Free fermions in disguise: an open chain of eight spins with multi-spin terms

Each site has a spin ½ with Pauli matrices X, Y, Z, and a string is a product of these. Enclose the lowest eigenvalue E₀ of
  (a) H = −X₁ − Z₁X₂ − Z₂X₃ − Z₂Z₃X₄ − Z₂Z₃Z₄X₅ − Z₄Z₅X₆ − Z₅Z₆X₇ − Z₇X₈
  (b) H = −2X₁ − 2Z₁X₂ − Z₂X₃ − 2Z₂Z₃X₄ − 2Z₂Z₃Z₄X₅ − Z₄Z₅X₆ − 2Z₅Z₆X₇ − 2Z₇X₈
  (c) H = −2X₁ − Z₁X₂ − 3Z₂X₃ − 3Z₂Z₃X₄ − Z₂Z₃Z₄X₅ − 3Z₄Z₅X₆ − 3Z₅Z₆X₇ − Z₇X₈

Bounds, including intermediate ones, are rounded outwards (lower ones down, upper ones up). Percentages come from the rounded numbers as printed.

(a) A sum Σ aP of mutually anticommuting strings squares to Σ a², so it is at least −√(Σ a²). Splitting the terms into such groups,
  −Z₁X₂ − Z₂X₃ − Z₂Z₃X₄ − Z₂Z₃Z₄X₅ ≥ −√(1 + 1 + 1 + 1) = −2
  −Z₅Z₆X₇ − Z₇X₈ ≥ −√(1 + 1) = −√2
  −X₁ − Z₄Z₅X₆ ≥ −2 (term by term)
and E₀ ≥ −4 − √2 ≥ −5.4143.

Among earlier terms, the j-th anticommutes with just those from number k on, where k = 1, 2, 2, 2, 4, 5, 7 for j = 2 to 8. As k never falls, the anticommutation graph is a unit interval graph, with no claw and no chordless cycle beyond triangles. By the theorem of Fendley and of Elman, Chapman and Flammia, the levels are then all the sums Σ ±ε, where the 1/ε² are the roots of Q(u), the sum over commuting subsets of terms of Π(−u·coefficient²). Let Qⱼ be Q for the first j terms. A subset either omits the j-th term or omits its neighbours. From Q₀ = 1,
  Q₁ = Q₀ − uQ₀ = 1 − u
  Q₂ = Q₁ − uQ₀ = 1 − 2u
  Q₃ = Q₂ − uQ₁ = 1 − 3u + u²
  Q₄ = Q₃ − uQ₁ = 1 − 4u + 2u²
  Q₅ = Q₄ − uQ₁ = 1 − 5u + 3u²
  Q₆ = Q₅ − uQ₃ = 1 − 6u + 6u² − u³
  Q₇ = Q₆ − uQ₄ = 1 − 7u + 10u² − 3u³
  Q₈ = Q₇ − uQ₆ = 1 − 8u + 16u² − 9u³ + u⁴
So x = ε² is a root of x⁴ − 8x³ + 16x² − 9x + 1:
  0.38 < ε < 0.39, where it goes from about 0.010 to −0.026
  0.82 < ε < 0.83, where it goes from about −0.045 to 0.0029
  1.36 < ε < 1.37, where it goes from about 0.17 to −0.013
  2.3 < ε < 2.31, where it goes from about −0.042 to 3.8

Hence E₀ ≥ −0.39 − 0.83 − 1.37 − 2.31 = −4.9 and E₀ ≤ −4.860, with a gap of at least 0.76 to the next distinct level. Numerically (uncertified) E₀ ≈ −4.8816, so the first bound was 11% too low.

(b) Grouping the terms,
  −2Z₁X₂ − Z₂X₃ − 2Z₂Z₃X₄ − 2Z₂Z₃Z₄X₅ ≥ −√(4 + 1 + 4 + 4) = −√13
  −2Z₅Z₆X₇ − 2Z₇X₈ ≥ −√(4 + 4) = −2√2
  −2X₁ − Z₄Z₅X₆ ≥ −3 (term by term)
and E₀ ≥ −3 − 2√2 − √13 ≥ −9.4340.

From Q₀ = 1,
  Q₁ = Q₀ − 4uQ₀ = 1 − 4u
  Q₂ = Q₁ − 4uQ₀ = 1 − 8u
  Q₃ = Q₂ − uQ₁ = 1 − 9u + 4u²
  Q₄ = Q₃ − 4uQ₁ = 1 − 13u + 20u²
  Q₅ = Q₄ − 4uQ₁ = 1 − 17u + 36u²
  Q₆ = Q₅ − uQ₃ = 1 − 18u + 45u² − 4u³
  Q₇ = Q₆ − 4uQ₄ = 1 − 22u + 97u² − 84u³
  Q₈ = Q₇ − 4uQ₆ = 1 − 26u + 169u² − 264u³ + 16u⁴
So x = ε² is a root of x⁴ − 26x³ + 169x² − 264x + 16:
  0.25 < ε < 0.26, where it goes from about 0.15 to −1.1
  1.48 < ε < 1.49, where it goes from about −1.6 to 2.7
  2.6 < ε < 2.61, where it goes from about 11 to −5.6
  4.11 < ε < 4.12, where it goes from about −121 to 86

Hence E₀ ≥ −0.26 − 1.49 − 2.61 − 4.12 = −8.48 and E₀ ≤ −8.440, with a gap of at least 0.5 to the next distinct level. Numerically E₀ ≈ −8.4576, so the first bound was 12% too low.

(c) Grouping the terms,
  −Z₁X₂ − 3Z₂X₃ − 3Z₂Z₃X₄ − Z₂Z₃Z₄X₅ ≥ −√(1 + 9 + 9 + 1) = −2√5
  −3Z₄Z₅X₆ − 3Z₅Z₆X₇ ≥ −√(9 + 9) = −3√2
  −2X₁ − Z₇X₈ ≥ −3 (term by term)
and E₀ ≥ −3 − 3√2 − 2√5 ≥ −11.7148.

From Q₀ = 1,
  Q₁ = Q₀ − 4uQ₀ = 1 − 4u
  Q₂ = Q₁ − uQ₀ = 1 − 5u
  Q₃ = Q₂ − 9uQ₁ = 1 − 14u + 36u²
  Q₄ = Q₃ − 9uQ₁ = 1 − 23u + 72u²
  Q₅ = Q₄ − uQ₁ = 1 − 24u + 76u²
  Q₆ = Q₅ − 9uQ₃ = 1 − 33u + 202u² − 324u³
  Q₇ = Q₆ − 9uQ₄ = 1 − 42u + 409u² − 972u³
  Q₈ = Q₇ − uQ₆ = 1 − 43u + 442u² − 1174u³ + 324u⁴
So x = ε² is a root of x⁴ − 43x³ + 442x² − 1174x + 324:
  0.55 < ε < 0.56, where it goes from about 8.1 to −2.0
  1.9 < ε < 1.91, where it goes from about −7.1 to 13
  3.13 < ε < 3.14, where it goes from about 24 to −48
  5.4 < ε < 5.41, where it goes from about −1236 to 308

Hence E₀ ≥ −0.56 − 1.91 − 3.14 − 5.41 = −11.02 and E₀ ≤ −10.980, with a gap of at least 1.1 to the next distinct level. Numerically E₀ ≈ −11.0030, so the first bound was 6.5% too low.